Gap of a valence-bond solid of spin 3/2

An infinite chain repeats the sites A, B, of spins 3/2, 3/2. H = Σhᵢ has 2P(3) on AB and P(2) + P(3) on BA, where P(J) projects two neighbours on total spin J. Bound the bulk gap Δ.

All bounds are rounded outwards (lower ones down, upper ones up). The percentage width comes from the printed bounds, as does the percentage after “at least”, which is rounded down.

The ground state Ω has n = 1, 2 spin-½ singlets on AB, BA, which caps J at 2, 1, and is unique by the AKLT argument. With x = Sᵢ·Sᵢ₊₁:
AB: J = 0, 1, 2, 3 has x = −15/4, −11/4, −3/4, 9/4, so h = (4x + 15)(4x + 11)(4x + 3)/2880
BA: J = 0, 1, 2, 3 has x = −15/4, −11/4, −3/4, 9/4, so h = −(4x + 15)(4x + 11)(x − 3)/360

Upper bounds. The single mode ΣuᵢSᵢᶻΩ is orthogonal to Ω. Sᵢᶻ raises a bond's total spin J by at most 1, so the bond costs K|uᵢ − uᵢ₊₁|², with K the product of the top J's probability, the mean squared matrix element and the first penalty. Correlations are ⟨SᵢᶻSⱼᶻ⟩ = (Sᵢ+1)(Sⱼ+1)/3 times −n/(n+2) for each bond between.
bond | J: probability | squared element | K | −n/(n+2)
AB | 0: 1/6, 1: 5/12, 2: 5/12 | 2 → 3: 7/20 | 7/24 | −1/3
BA | 0: 3/8, 1: 5/8 | 1 → 2: 2/3 | 5/12 | −1/2
For uᵢ = (−1)ⁱ a cell has energy 17/6 and squared norm 25/3, so Δ ≤ 17/50. Optimizing a plane wave that alters Ω's matrix-product tensors on 1, 2, 3, 4 sites (7, 30, 94, 386 parameters, 0.5 s) gives Δ ≤ 0.336, 0.2987, 0.2968, 0.2965 at a phase per cell of 0. On 3 sites, waves with Sᶻ = 0, 1, 2 give 0.2968, 0.2968, 0.725.

On three sites the penalized spins of the two bonds overlap by 6j symbols. The lowest sectors of h₁ + h₂ with several states in which both bonds can be penalized:
sites | total spin | bond spins | overlaps | least nonzero level
ABA | 3/2 | 3 × 2,3 | [[√35/20,1/20]] | (E − 1)(50E² − 150E + 91) = 0, E = (15 − √43)/10
ABA | 5/2 | 3 × 2,3 | [[√10/5,1/5]] | (E − 1)(25E² − 75E + 28) = 0, E = (15 − √113)/10
ABA | 7/2 | 3 × 2,3 | [[√3/2,1/2]] | 1
BAB has the same least levels as ABA.
Over all sectors, listed or not, the nonzero levels are at least 0.4369 on ABA and BAB. As H² ≥ Σ(hᵢ + hᵢ₊₁)² − Σhᵢ², and h² is at most its largest weight times h, H² ≥ γH holds with γ, set by AB, equal to 0.4369 + 0.4369 − 2, which is not positive.

A short certificate, checked exactly:
on ABAB, 0.42{h₁,h₂} + {h₁,h₃} + 0.42{h₂,h₃} + 0.7P₁(3) + 0.4P₂(2) + 0.6P₂(3) + 0.74P₃(3) ≥ 0
on BABA, 0.58{h₁,h₂} + {h₁,h₃} + 0.58{h₂,h₃} + 0.22P₁(2) + 0.2P₁(3) + 2.24P₂(3) + 0.22P₃(2) + 0.04P₃(3) ≥ 0
More distant products are ≥ 0, so adding the translates gives H² ≥ 0.16H, and Δ ≥ 0.16.

Lower bounds. Let εₘ be the least nonzero level of m consecutive terms with open ends. Terms more than 1 apart commute, so their products are ≥ 0, and ‖h‖ ≤ 2. Squaring the block and adding its translates, as Knabe did, then gives Δ ≥ (mεₘ − 2)/(m − 1). Gosset and Mozgunov's weights j(m + 1 − j) on the terms give (28/27)(ε₆ − 3/14) at m = 6. More flexibly, a semidefinite program makes Σᵢⱼhᵢhⱼ/(m − |i − j|) − γΣhᵢ/m + Y⊗1 − 1⊗Y ≥ 0 on the block, where Y acts on the excited states of m − 1 terms, within each total spin. Over all translates Y cancels and only distant products are missing, so H² ≥ γH and Δ ≥ γ.
m | largest matrix | εₘ ≥ | its total spin and sites | Knabe | Gosset–Mozgunov | unknowns in Y | γ | seconds
2 | 4 | 0.4369 | 5/2, ABA | none | none | 3 | fails (≈ −0.44) | 0.02
3 | 11 | 0.3817 | 2, ABAB | none | none | 34 | 0.189 | 0.08
4 | 36 | 0.3609 | 5/2, ABABA | none | none | 371 | 0.2891 | 0.3
5 | 120 | 0.3394 | 3, ABABAB | none | 0.0587 | 4316 | 0.2948 | 20
6 | 426 | 0.3359 | 5/2, ABABABA | 0.00308 | 0.126 | – | not run | 0.8

What mattered at m = 4. Each version of that inequality is limited by a worst block state (uncertified), whose products at distance 0, 1, … add up to about the best γ, in units of its energy. With Y = 0 it has 16, 34, 34, 16% of its energy on successive terms (averaged over degenerate states), whereas Y forces equal shares, on average over where the block starts.
version | % of its energy in the leading parts of h | products by distance | γ
Y = 0 | BA(2): 65, AB(3): 33, BA(3): 2 | 1.326, −1.355, 0.128, 0.002 | 0.100
no products beyond distance 1 | BA(2): 63, AB(3): 33, BA(3): 4 | 1.335, −1.347 | none
full | BA(2): 68, AB(3): 30, BA(3): 2 | 1.307, −1.153, 0.133, 0.003 | 0.2891

So 0.2948 ≤ Δ ≤ 0.2965, a width of 0.57% of the upper bound. The bound from the best explicit u above is too high by at least 14%.